Building the Kantorovich potential of six electrons on 8 sites of a square lattice

A finite lattice model has six electrons, at most two per site. The sites are A (1,0), B (0,1), C (2,1), D (1,2), E (2,2), F (0,3), G (1,3), H (2,3):

    A
  B   C
    D E
  F G H

The gate-screened pair energy 200(1/r − 1/√(r² + 4)) is rounded to w = 111, 60, 29, 23, 13, 11, 10 at squared distances r² = 1, 2, 4, 5, 8, 9, 10. A pair on one site has w = 170. The mean occupations are ρ = A 0.45, B 0.6, C 0.6, D 1.55, E 0.8, F 0.6, G 0.8, H 0.6. A plan is a mixture of configurations (lists of occupied sites) with these means, and V is the least mean repulsion of any plan. No quantum state with these occupations has less.

The pair energies are
    A   B   C   D   E   F   G   H
A 170  60  60  29  23  10  11  10
B     170  29  60  23  29  23  13
C         170  60 111  13  23  29
D             170 111  60 111  60
E                 170  23  60 111
F                     170 111  29
G                         170 111
H                             170

Given any potential u on the sites, call a configuration's repulsion minus its sum of u its net energy. If c is the lowest of the 784 net energies, averaging gives V ≥ c + Σ u_i ρ_i. Start from the potential of ρ less the one unit of charge nearest the site (its own first), rounded: u = A 123, B 175, C 225, D 428, E 369, F 203, G 364, H 273. The lowest is ABEEGG, with c = 800 − 123 − 175 − 369 − 369 − 364 − 364 = −964, so V ≥ −964 + 1830.75 = 866.75.

If every lowest configuration has at most k electrons in a set S, but ρ(S) > k, raising u on S by δ gains δ(ρ(S) − k), until a fuller configuration ties. Each step scans many sets for an S with a large gain. It lists the configurations that are lowest, then one that ties with them soonest and its present net energy.
1. S = CDE has ρ = 2.95 but gets 2 from ABEEGG. ACDDFH has 3 there, at 739 − 123 − 225 − 428 − 428 − 203 − 273 = −941, so δ = 23. Now u = (123, 175, 248, 451, 392, 203, 364, 273), c = −1010, V ≥ 888.6.
2. S = DG has ρ = 2.35 but gets 2 from ABEEGG, ACDDFH. BCDEGG has 3 there, at 998 − 175 − 248 − 451 − 392 − 364 − 364 = −996, so δ = 14. Now u = (123, 175, 248, 465, 392, 203, 378, 273), c = −1038, V ≥ 893.5.
3. S = DEFGH has ρ = 4.35 but gets 4 from ABEEGG, ACDDFH, BCDEGG. ADDEFH has 5 there, at 896 − 123 − 465 − 465 − 392 − 203 − 273 = −1025, so δ = 13. Now u = (123, 175, 248, 478, 405, 216, 391, 286), c = −1090, V ≥ 898.05.
4. S = BF has ρ = 1.2 but gets 1 from ABEEGG, ACDDFH, ADDEFH, BCDEGG. BCDDFH has 2 there, at 792 − 175 − 248 − 478 − 478 − 216 − 286 = −1089, so δ = 1. Now u = (123, 176, 248, 478, 405, 217, 391, 286), c = −1091, V ≥ 898.25.

The lowest configurations can now be mixed into ρ, and such a plan attains the bound:
probability | configuration | repulsion | sum of u
0.35 | ADDEFH | 896 | 1987
0.35 | BCDEGG | 998 | 2089
0.2 | BCDDFH | 792 | 1883
0.05 | ABEEGG | 800 | 1891
0.05 | ACDDFH | 739 | 1830
Hence V = 0.35·896 + 0.35·998 + 0.2·792 + 0.05·800 + 0.05·739 = 898.25, which is 469.92 below the mean field, ½Σ_ij w_ij ρ_i ρ_j ≈ 1368.17. Relative to that 469.92, the gap was 6.7% initially, 2.1% after step 1, 1.0% after step 2 and 0.043% after step 3.

An error in the potential leaves the bound valid, at this price:
change | a lowest configuration | change in c | change in Σ u_i ρ_i | loss
u_D + 5 | ACDDFH | −10 | 7.75 | 2.25
u_D − 5 | ABEEGG | 0 | −7.75 | 7.75
u_G + 5 | ABEEGG | −10 | 4 | 6
u_G − 5 | ACDDFH | 0 | −4 | 4
u_C + 5 | ACDDFH | −5 | 3 | 2
u_C − 5 | ABEEGG | 0 | −3 | 3
u_H + 5 | ACDDFH | −5 | 3 | 2
u_H − 5 | ABEEGG | 0 | −3 | 3